Bounds from concavity in the Kondo lattice model on a branched chain with three sites per cell at n = 1

Spin-½ electrons move on an infinite one-dimensional lattice with sites A, B and C in each cell. Each site i also has a localized spin ½, labelled i′. Each cell's bonds, with the far end's cell offset in brackets, are of two types:
  α: A–C, B–C
  β: C–C(1)
Coordination numbers are 1 for A and B, and 4 for C.

  H = −Σ_bonds t T_ij + Σ_sites J_K S_i·S_i′,

with T_ij = Σ_σ (c†_iσ c_jσ + h.c.) and S_i the spin at i. Here t = 1 and J_K = 2. There is n = 1 electron per site, and e is the ground-state energy per site. What do energy bounds at other values of J_K prove about w = ⟨∂H/∂J_K⟩ per site, in any ground state at J_K = 2?

Bounds on e and w are rounded outwards (lower ones down, upper ones up). Gaps come from the printed numbers.

Here w = (2/3)⟨S_i·S_i′ on A and B⟩ + (1/3)⟨S_i·S_i′ on C⟩, averaged over equivalent terms. The ground state at J_K = 2 is a trial state at any other J_K, so e(J_K) ≤ e(2) + (J_K − 2)w. A lower bound at a larger J_K therefore limits w from below, and one at a smaller J_K from above.

Lower bounds come from Anderson's argument. In a symmetry-averaged state equivalent terms have equal means, so one cell of H has the same mean as any cluster operator h with the same total coefficient for each type of term. That mean is at least the lowest level of h over all particle numbers. The equivalent sites are A ~ B. The coefficients are optimized on the sites A0 C0 C1, and then on C0 A1 B1 C1 C2, there with T_ij and S_i·S_j allowed on further pairs, in 0.9 s a point. Sites are named by position, so B1 is site B of cell 1. Upper bounds are from matrix-product states of bond dimension up to 56. The gap between the two is given relative to the energy that the upper bound gains over uncorrelated sites, filled at random so as to minimize just the on-site terms.

At J_K = 2, with sites numbered from 1 as listed, the coefficients on three sites round to
  h = −2 T_12 − T_23 + 4 S_1·S_1′ + 2 S_2·S_2′.
With 0, 1, 2, … electrons the lowest levels are about 0.00, −4.13, −5.98, −6.234, −5.98, −4.13, 0.00. The proved minimum gives e ≥ −6.2343/3 = −2.0781.

At J_K = 4, the coefficients on three sites round to
  h = −2 T_12 − T_23 + 8 S_1·S_1′ + 4 S_2·S_2′.
The levels are about 0.00, −6.69, −9.77, −9.838, −9.77, −6.69, 0.00. The proved minimum gives e ≥ −9.8381/3 ≥ −3.2794.

The table's other lower bounds, including all those on 5 sites, come from separate certificates that are not shown. Unless stated otherwise, what follows uses the better lower bound in each row.
J_K | lower bound, 3 sites | lower bound, 5 sites | upper bound | uncorrelated sites | gap
0 | −1.4908 | −1.0541 | – | – | –
0.5 | −1.5623 | −1.2018 | – | – | –
1 | −1.6830 | −1.3826 | −1.3271 | −0.7500 | 9.6%
1.5 | −1.8563 | −1.6021 | – | – | –
2 | −2.0781 | −1.8635 | −1.8374 | −1.5000 | 7.7%
3 | −2.6335 | −2.4848 | – | – | –
4 | −3.2794 | −3.1724 | −3.1694 | −3.0000 | 1.8%
6 | −4.6797 | −4.6129 | – | – | –
8 | −6.1327 | −6.0841 | – | – | –

The chords from J_K = 2 are:
  to 0: w ≤ (−1.8374 + 1.0541)/2 ≤ −0.391
  to 0.5: w ≤ (−1.8374 + 1.2018)/1.5 ≤ −0.423
  to 1: w ≤ (−1.8374 + 1.3826) ≤ −0.454
  to 1.5: w ≤ (−1.8374 + 1.6021)/0.5 ≤ −0.470
  to 3: w ≥ (−2.4848 + 1.8374) ≥ −0.648
  to 4: w ≥ (−3.1724 + 1.8374)/2 ≥ −0.668
  to 6: w ≥ (−4.6129 + 1.8374)/4 ≥ −0.694
  to 8: w ≥ (−6.0841 + 1.8374)/6 ≥ −0.708
So −0.648 ≤ w ≤ −0.470, from J_K = 3 and 1.5. The trial state has −0.593 (uncertified). With three sites the range is −0.711 to −0.183.

At J_K = 1 the best chords go to 2 and 0: w ≥ (−1.8635 + 1.3271) ≥ −0.537 and w ≤ (−1.3271 + 1.0541) ≤ −0.273, against −0.404 in the trial state.
At J_K = 4 the best chords go to 6 and 3: w ≥ (−4.6129 + 3.1694)/2 ≥ −0.722 and w ≤ (−3.1694 + 2.4848) ≤ −0.684, against −0.707 in the trial state.
Thus w falls by at least 0.147 from J_K = 1 to 4. Concavity also fills in the table: e(2.5) is at least the average of −1.8635 and −2.4848, so at least −2.1742, and at most −1.8374 + 0.5 × (−0.470) ≤ −2.0724.